Local-energy lower bounds in the S sector of charges −2, −1, +3 with masses 1, 6, 3

Particles 1, 2 and 3 have charges −2, −1, +3 and masses 1, 6, 3, and move in continuous space. With ħ = 1,
H = p₁²/2 + p₂²/12 + p₃²/6 − 6/r₁ − 3/r₂ + 2/r₁₂,
where r₁ and r₂ are measured from particle 3 and p₃ = −p₁ − p₂.
The S sector has L = 0 and even parity. Its continuum starts at E∞ = −13.5, the 1s energy of the pair (1, 3), whose reduced mass is 0.75. Bound the bottom E₁ of its spectrum from below without knowing any higher level, with gaps relative to the binding energy B = E∞ − E₁.

Bounds and the final range are rounded outwards (lower ends down, upper ends up). Gaps come from the printed numbers.

Barta's inequality. Take φ = exp(−S), which needn't be normalizable. Writing ψ = φf gives ⟨H⟩ = ∫ |φ|² Σᵢ|∇ᵢf|²/(2mᵢ) + ⟨Hφ/φ⟩, so E₁ is at least the infimum of the local energy Hφ/φ = V + Σᵢ(ΔᵢS − |∇ᵢS|²)/(2mᵢ). The poles of the potential V cancel if S's slope in each distance is exactly that pair's reduced mass times its attraction, here 0.75 × 6, 2 × 3 and −(6/7) × 2. That gives S₀ = 4.5r₁ + 6r₂ − (12/7)r₁₂ and, with θᵢ the angle at particle i,
Hφ/φ = −339/14 + (54/7) cos θ₁ + (12/7) cos θ₂ − 9 cos θ₃.
This is least on a straight line, since a stationary triangle would need all three cosines' coefficients to share a strict sign. With particle 1, 2 or 3 in the middle it is −549/14, −381/14 or −81/14, so E₁ ≥ −549/14. Dropping the repulsion and p₃² gives −45, which is worse. From above, 126 Hylleraas terms give E₁ ≤ −16.913, which sets the scale B ≈ 3.413.

Cubic corrections. Take S = S₀ + P/(ℓ² + r₁² + r₂²) with ℓ = 0.6, where the cubic P leaves those slopes unchanged wherever two particles meet. Hφ/φ is concave in P, so the best P solves a convex problem. Its terms were dropped one at a time, always the one least missed on a sample of triangles. The table admits them in the reverse order, and gives the best bound so far:
term added | E₁ ≥ | gap/B
r₁₂² | −549/14 | 6.5
r₂(r₁² − r₁₂²) | −31.3 | 4.2
r₁³ | −27.8 | 3.2
r₂³ | −27.5 | 3.1
r₁₂³ | −26.53 | 2.8
r₁(r₂² − r₁₂²) | −26.28 | 2.7
[r₁r₂(r₁ + r₂ − r₁₂) + r₁₂(r₁² + r₂²)/2] | −24.08 | 2.1
r₂² | −23.73 | 2.0
r₁² | −23.42 | 1.9
r₁₂(r₁² − r₂²) | −23.22 | 1.8
With all the terms, ℓ = 0.1 gives −25.35, ℓ = 0.3 gives −23.65 and ℓ = 2 gives −28.5.

Certificates. Clearing denominators turns Hφ/φ − E into a polynomial of degree 11, and its Bernstein coefficients are checked to be nonnegative on boxes of size and shape that cover all triangles, however large. With P's coefficients rounded, which can cost a little,
P = 0.85r₁₂² − 1.8r₂(r₁² − r₁₂²) proves E₁ ≥ −31.9;
P = 1.5r₁₂² − 1.4r₁³ − 0.68r₂³ − 0.67r₂(r₁² − r₁₂²) proves E₁ ≥ −27.6;
P = 0.365r₁² + 1.27r₂² + 1.46r₁₂² − 2.79r₁³ − 4.56r₂³ − 2.18r₁₂³ − 2.5r₁(r₂² − r₁₂²) − 3.02r₂(r₁² − r₁₂²) + 2.75[r₁r₂(r₁ + r₂ − r₁₂) + r₁₂(r₁² + r₂²)/2] proves E₁ ≥ −23.46. On a few triangles, the local energy of S₀ compares as follows with that for the last P, whose three parts use the unrounded slopes:
r₁, r₂, r₁₂ | Hφ/φ for S₀ | S's three slopes | V | terms linear in S | quadratic term | Hφ/φ
0.2, 0.4, 0.2 | −39.2 | 4.10, 4.30, 0.180 | −27.5 | 33.8 | −21.1 | −14.8
0.2, 0.4, 0.4 | −23.0 | 4.10, 4.46, 1.04 | −32.5 | 31.9 | −20.1 | −20.7
0.2, 1, 1.2 | −5.8 | 4.91, 1.87, 0.725 | −31.3 | 32.9 | −18.0 | −16.4
0.4, 0.2, 0.2 | −27.2 | 2.93, 5.94, 0.105 | −20.00 | 24.51 | −20.55 | −16.04
0.4, 0.6, 0.8 | −15.2 | 3.53, 3.33, 1.36 | −17.5 | 10.4 | −15.1 | −22.2
0.8, 1, 0.2 | −39.2 | 3.70, 2.76, −0.522 | −0.5000 | 6.4473 | −16.2846 | −10.3373
1, 0.4, 0.8 | −23.5 | 1.27, 5.58, 1.30 | −11.0 | 9.1 | −12.6 | −14.5
1.2, 1.6, 2 | −18.2 | 3.56, 2.21, 0.861 | −5.88 | 2.42 | −12.19 | −15.65

What holds the cubic bound down at ℓ = 0.6. The dual optimum (uncertified) is a distribution over the triangles where Hφ/φ is least. Each row merges nearby triangles and shows the heaviest:
weight | r₁, r₂, r₁₂
48% | 0.343, 0.417, 0.626
21% | 0.150, 0.150, ≈ 0 (flat)
14% | 0.330, 0.015, 0.315 (flat)
10% | infinitely large, as 1.00 : 1.00 : ≈ 0 (flat)
5% | infinitely large, as ≈ 0 : 1.00 : 1.00 (flat)
2% | ≈ 0, 0.370, 0.370 (flat)
< 1% | all others

Higher degrees. Take S = S₀ + P/(ℓ² + r₁² + r₂²)ⁿ, with P of degree 2n + 1 and ℓ from a coarse scan:
n | coefficients | ℓ | E₁ ≥ | gap/B | seconds
1 | 10 | 0.6 | −23.22 | 1.8 | 0.6
2 | 40 | 0.4 | −17.769 | 0.25 | 4
3 | 98 | 0.3 | −17.059 | 0.043 | 30
So −17.059 ≤ E₁ ≤ −16.913. The binding energy lies between 3.413 and 3.559.